A wire network of nine cells at flux 1/8 per square

· · 1 2 3 4 5
· · 1 6 · · ·
7 8 9 · · · ·

Equal digits mark the unit squares of one cell, and thin wires follow the cells' outlines. With f = 1/8 flux quanta per square, bound the lowest eigenvalue λ of (−i d/ds − a)², where a is the vector potential along a wire and junctions are Kirchhoff. In a superconductor, λ sets the Little–Parks shift of Tc.

Bounds are rounded outwards (lower ones down, upper ones up). Percentages come from the printed bounds.

From the picture's lower left corner, the junctions are at A(3, 3), B(4, 3), C(5, 3), D(6, 3), E(3, 2), F(4, 2), G(5, 2), H(6, 2), I(1, 1), J(2, 1), K(3, 1), L(1, 0), M(2, 0). A ring of length P whose flux is δ from an integer costs at least (2πδ/P)². Share out each wire's kinetic energy among rings:

cells enclosed | wires | P | flux | level | share | share×level ≥
4 | CD CG DH GH | 4 | 1/8 | π²/256 | 1/6 | 0.0064
5 | DH DH′ | 4 | 1/8 | π²/256 | 1/2 | 0.0192
7 | IL IL′ | 4 | 1/8 | π²/256 | 1/2 | 0.0192
8 | IJ IL JM LM | 4 | 1/8 | π²/256 | 1/6 | 0.0064
2, 3 | AB AE BC CG EF FG | 6 | 1/4 | π²/144 | 1/6 | 0.0114
4, 5 | CD CG DH′ GH | 6 | 1/4 | π²/144 | 1/3 | 0.0228
7, 8 | IJ IL′ JM LM | 6 | 1/4 | π²/144 | 1/3 | 0.0228
1, 2, 3 | AB AJ BC CG EF EK FG JK | 10 | 1/2 | π²/100 | 1/6 | 0.0164
1, 2, 6 | AB AJ BF FK JK | 8 | 1/2 | π²/64 | 1/6 | 0.0257
1, 2, 9 | AB AJ BF EF EK JM KM | 10 | 1/2 | π²/100 | 1/6 | 0.0164
1, 6, 9 | AE AJ EF FK JM KM | 10 | 1/2 | π²/100 | 1/6 | 0.0164
1, 8, 9 | AE AJ EK IJ IL KM LM | 10 | 1/2 | π²/100 | 1/3 | 0.0328
2, 3, 4 | AB AE BC CD DH EF FG GH | 8 | 3/8 | 9π²/1024 | 1/6 | 0.0144
3, 4, 5 | BC BF CD DH′ FG GH | 8 | 3/8 | 9π²/1024 | 1/6 | 0.0144
7, 8, 9 | IJ IL′ JK KM LM | 8 | 3/8 | 9π²/1024 | 1/6 | 0.0144
2, 3, 4, 6 | AB AE BC CD DH EK FG FK GH | 10 | 1/2 | π²/100 | 1/6 | 0.0164

No wire's shares may exceed 1 in all, and each wire collects share×level from every ring through it. The phase θ is for later.

wire | cells beside it | ℓ | θ = 2πf∫x dy | share used | cost per probability
AB | 2 | 1 | 0 | 1 | 0.0114 + 0.0164 + 0.0257 + 0.0164 + 0.0144 + 0.0164 = 0.1007
AE | 1, 2 | 1 | −3π/4 | 1 | 0.0114 + 0.0164 + 0.0328 + 0.0144 + 0.0164 = 0.0914
AJ | 1 | 3 | −π | 1 | 0.0164 + 0.0257 + 0.0164 + 0.0164 + 0.0328 = 0.1077
BC | 3 | 1 | 0 | 5/6 | 0.0114 + 0.0164 + 0.0144 + 0.0144 + 0.0164 = 0.0730
BF | 2, 3 | 1 | −π | 1/2 | 0.0257 + 0.0164 + 0.0144 = 0.0565
CD | 4 | 1 | 0 | 1 | 0.0064 + 0.0228 + 0.0144 + 0.0144 + 0.0164 = 0.0744
CG | 3, 4 | 1 | −5π/4 | 5/6 | 0.0064 + 0.0114 + 0.0228 + 0.0164 = 0.0570
DH | 4, 5 | 1 | −3π/2 | 1 | 0.0064 + 0.0192 + 0.0144 + 0.0164 = 0.0564
DH′ | 5 | 3 | −7π/4 | 1 | 0.0192 + 0.0228 + 0.0144 = 0.0564
EF | 2, 6 | 1 | 0 | 5/6 | 0.0114 + 0.0164 + 0.0164 + 0.0164 + 0.0144 = 0.0750
EK | 1, 6 | 1 | −3π/4 | 5/6 | 0.0164 + 0.0164 + 0.0328 + 0.0164 = 0.0820
FG | 3 | 1 | 0 | 5/6 | 0.0114 + 0.0164 + 0.0144 + 0.0144 + 0.0164 = 0.0730
FK | 6 | 2 | −π | 1/2 | 0.0257 + 0.0164 + 0.0164 = 0.0585
GH | 4 | 1 | 0 | 1 | 0.0064 + 0.0228 + 0.0144 + 0.0144 + 0.0164 = 0.0744
IJ | 8 | 1 | 0 | 1 | 0.0064 + 0.0228 + 0.0328 + 0.0144 = 0.0764
IL | 7, 8 | 1 | −π/4 | 1 | 0.0192 + 0.0064 + 0.0328 = 0.0584
IL′ | 7 | 3 | 0 | 1 | 0.0192 + 0.0228 + 0.0144 = 0.0564
JK | 1, 9 | 1 | 0 | 1/2 | 0.0164 + 0.0257 + 0.0144 = 0.0565
JM | 8, 9 | 1 | −π/2 | 5/6 | 0.0064 + 0.0228 + 0.0164 + 0.0164 = 0.0620
KM | 9 | 2 | −3π/4 | 5/6 | 0.0164 + 0.0164 + 0.0328 + 0.0144 = 0.0800
LM | 8 | 1 | 0 | 1 | 0.0064 + 0.0228 + 0.0328 + 0.0144 = 0.0764

The cheapest wire bounds the whole, so λ ≥ 0.0564, set by DH, DH′ and IL′. From above, London's trial state has constant modulus. If its phase winds (0, 0, 0, 0, 0, 0, 0, 0, 0) times around the cells, its loop currents 2πj obey Kirchhoff's equations, with lengths as resistances and winding − flux as the source:

6j₁ − j₂ − j₆ − j₉ = −1/4
−j₁ + 4j₂ − j₃ − j₆ = −1/8
−j₂ + 4j₃ − j₄ = −1/8
−j₃ + 4j₄ − j₅ = −1/8
−j₄ + 4j₅ = −1/8
−j₁ − j₂ + 4j₆ = −1/8
4j₇ − j₈ = −1/8
−j₇ + 4j₈ − j₉ = −1/8
−j₁ − j₈ + 4j₉ = −1/8

Thus j ≈ (−0.07907, −0.08608, −0.06770, −0.05972, −0.04618, −0.07254, −0.04605, −0.05922, −0.06582), and Σj×(right side) ≈ 0.08268. Times 4π², over the total length 29, this gives λ ≤ 0.1126. The windings (1, 0, 0, 0, 0, 0, 0, 0, 0) give the next-lowest value, 0.1678.

Solving on each wire gives an exact count. The levels below k² number Σ⌊kℓ/π⌋ plus the negative pivots of the Hermitian matrix with diagonal Σ cot kℓ and off-diagonals −Σexp(iθ)/sin kℓ.

Here every kℓ is below π, so only the pivots count.

k | pivots, A to M | count
0.3243 | 6.63, 7.44, 7.60, 5.33, 7.08, 6.68, 5.25, 0.700, 6.63, 7.45, 2.55, 3.46, 0.0026 | 0
0.3244 | 6.63, 7.44, 7.60, 5.33, 7.08, 6.68, 5.25, 0.698, 6.63, 7.45, 2.54, 3.45, −0.0033 | 1

The count gives 0.105170 ≤ λ ≤ 0.105236. The rings reach 54% of that upper bound, and London's exceeds it by 7.0%.

The three methods at this and other fields:

flux f | rings' bound, best shares | λ | London's bound | windings
1/16 | 0.0159 | 0.0278 to 0.0279 | 0.0282 | (0, 0, 0, 0, 0, 0, 0, 0, 0)
1/8 | 0.0584 | 0.105170 to 0.105236 | 0.113 | (0, 0, 0, 0, 0, 0, 0, 0, 0)
3/16 | 0.103 | 0.183 to 0.184 | 0.201 | (1, 0, 0, 0, 0, 0, 0, 0, 0)
1/4 | 0.145 | 0.266 to 0.267 | 0.291 | (1, 0, 0, 0, 0, 0, 0, 0, 0)
3/8 | 0.129 | 0.336 to 0.337 | 0.481 | (1, 0, 1, 0, 0, 0, 0, 1, 0)
1/2 | 0.154 | 0.332 to 0.333 | 0.504 | (1, 0, 1, 0, 1, 1, 0, 1, 0)